A particle in a polyiamond of 25 triangles

·· ·· ·· ▲A ·· ▲B ·· ·· ·· ··
·· ▼C ▲D ▼E ▲F ▼G ▲H ▼I ▲J ··
▼K ▲L ▼M ▲N ▼O ▲P ▼Q ▲R ▼S ▲T
·· ·· ·· ▼U ▲V ▼W ▲X ▼Y ·· ··

These equilateral triangles of side 1 are joined along their common edges. Bound the lowest eigenvalue λ₁ of the continuum −∇² with hard walls. How much must be known about the higher levels?

Bounds are rounded outwards (lower ones down, upper ones up), and the tabulated levels μ are rounded down and Ritz values up. Gaps come from the printed bounds.

The area is 25√3/4, so Faber–Krahn gives λ₁ ≥ 1.678. Along the three lattice directions, chord lengths ℓ are at most (5, 4, 3) in O and P; (4, 4, 3) in E and F; (5, 3, 3) in M, N, Q and R. Each chord costs at least π²/ℓ², |∇ψ|² is 2/3 of the three squared derivatives' sum, and no triangle, listed or not, has a smaller Σ1/ℓ² than the first, so λ₁ ≥ (2π²/3)(1/25 + 1/16 + 1/9) ≥ 1.405.

Crouzeix–Raviart functions are linear on each triangle and match only at edge midpoints. Their lowest level μ obeys μu = 16u − 4s, where s sums u over the other edges of an edge's two triangles. By Collatz–Wielandt, the largest s/u for any positive u on the 29 inner edges bounds μ from below:

edge | u | s | s/u ≤
AE | 36 | 53 + 73 = 126 | 3.500
BG | 42 | 78 + 69 = 147 | 3.500
CD | 29 | 53 + 50 = 103 | 3.552
DE | 53 | 36 + 29 + 50 + 73 = 188 | 3.548
DM | 50 | 29 + 53 + 34 + 61 = 177 | 3.540
EF | 73 | 36 + 53 + 78 + 93 = 260 | 3.562
FG | 78 | 42 + 73 + 93 + 69 = 277 | 3.552
FO | 93 | 73 + 78 + 84 + 96 = 331 | 3.560
GH | 69 | 42 + 78 + 47 + 78 = 245 | 3.551
HI | 47 | 69 + 78 + 20 = 167 | 3.554
HQ | 78 | 69 + 47 + 90 + 70 = 276 | 3.539
IJ | 20 | 47 + 24 = 71 | 3.550
JS | 24 | 20 + 43 + 19 = 82 | 3.417
KL | 10 | 34 | 3.400
LM | 34 | 50 + 10 + 61 = 121 | 3.559
MN | 61 | 50 + 34 + 84 + 48 = 216 | 3.541
NO | 84 | 93 + 61 + 48 + 96 = 298 | 3.548
NU | 48 | 61 + 84 + 25 = 170 | 3.542
OP | 96 | 93 + 84 + 90 + 74 = 341 | 3.553
PQ | 90 | 78 + 96 + 74 + 70 = 318 | 3.534
PW | 74 | 96 + 90 + 39 + 38 = 263 | 3.555
QR | 70 | 78 + 90 + 43 + 38 = 249 | 3.558
RS | 43 | 24 + 70 + 38 + 19 = 151 | 3.512
RY | 38 | 70 + 43 + 22 = 135 | 3.553
ST | 19 | 24 + 43 = 67 | 3.527
UV | 25 | 48 + 39 = 87 | 3.480
VW | 39 | 74 + 25 + 38 = 137 | 3.513
WX | 38 | 74 + 39 + 22 = 135 | 3.553
XY | 22 | 38 + 38 = 76 | 3.455

So μ ≥ 16 − 4×260/73 = 128/73, from EF. Liu's bound 1/λ₁ ≤ 1/μ + (0.1893h)² allows for what such functions miss on triangles of side h. With h = 1 it gives λ₁ ≥ 1.649. From above, take a continuous piecewise linear ψ with these values on the lattice with h = 1/2, where dots lie on the wall:

                 ·       ·
               ·   ·   ·   ·
     ·   ·   ·   3   ·   5   ·   ·   ·
       ·   3   7  10  12  12   9   5   ·
 ·   ·   ·   7  13  17  19  16  11   5   ·
   ·   1   3   9  16  20  20  15   8   3   ·
     ·   ·   ·   9  15  17  15   9   ·   ·   ·
               ·   6   9   9   6   ·
                 ·   ·   ·   ·   ·

With Σψ² = 4436 and Σψψ′ = 11482 over neighbouring pairs, λ₁ ≤ 32(13308 − 11482)/(13308 + 11482) ≤ 2.358. On finer meshes, the same two methods give:

h | edges | μ | lower | upper | gap/upper | time
1/2 | 133 | 2.043 | 2.006 | 2.348 | 15% | 10 ms
1/4 | 566 | 2.1222 | 2.112 | 2.229 | 5.2% | 30 ms
1/8 | 2332 | 2.151 | 2.148 | 2.191 | 2.0% | 60 ms
1/16 | 9464 | 2.162 | 2.161 | 2.178 | 0.78% | 0.5 s (also bounding λ₂ to λ₅)

The finest mesh also proves λ₂ ≥ ρ = 4.42. For a normalized trial state u of energy Λ < ρ and a field σ with div σ = −Λu, let η² = ∫|σ − ∇u|². Lehmann–Goerisch gives 1/λ₁ ≤ 1/Λ + ρη²/(Λ²(ρ − Λ)).

degree | triangles | η² | lower | upper Λ | gap/upper | time
2 | 100 | 0.028 | 2.135 | 2.190 | 2.5% | 20 ms
4 | 100 | 0.0065 | 2.160 | 2.1736 | 0.63% | 30 ms
2 | 220, graded | 0.0042 | 2.1649 | 2.17322 | 0.38% | 20 ms
4 | 340, graded | 3.2×10⁻⁵ | 2.169382 | 2.169445 | 0.0029% | 70 ms

Keep degree 4 without grading, whose lowest Ritz values are 2.1736, 4.453, 6.255 and 7.668. With n states, ρ must bound level n + 1 and exceed the n-th of these.

n | source of ρ | ρ | λ₁ ≥ | gap/2.1736
1 | two equal discs (Krahn–Szegő) | 3.35 | 2.155 | 0.86%
1 | h = 1/2 | 3.98 | 2.159 | 0.67%
1 | h = 1/4 | 4.29 | 2.160 | 0.63%
1 | h = 1/16 | 4.42 | 2.160 | 0.63%
2 | h = 1/16 | 6.22 | 2.163 | 0.49%
4 | h = 1/16 | 9.43 | 2.1649 | 0.40%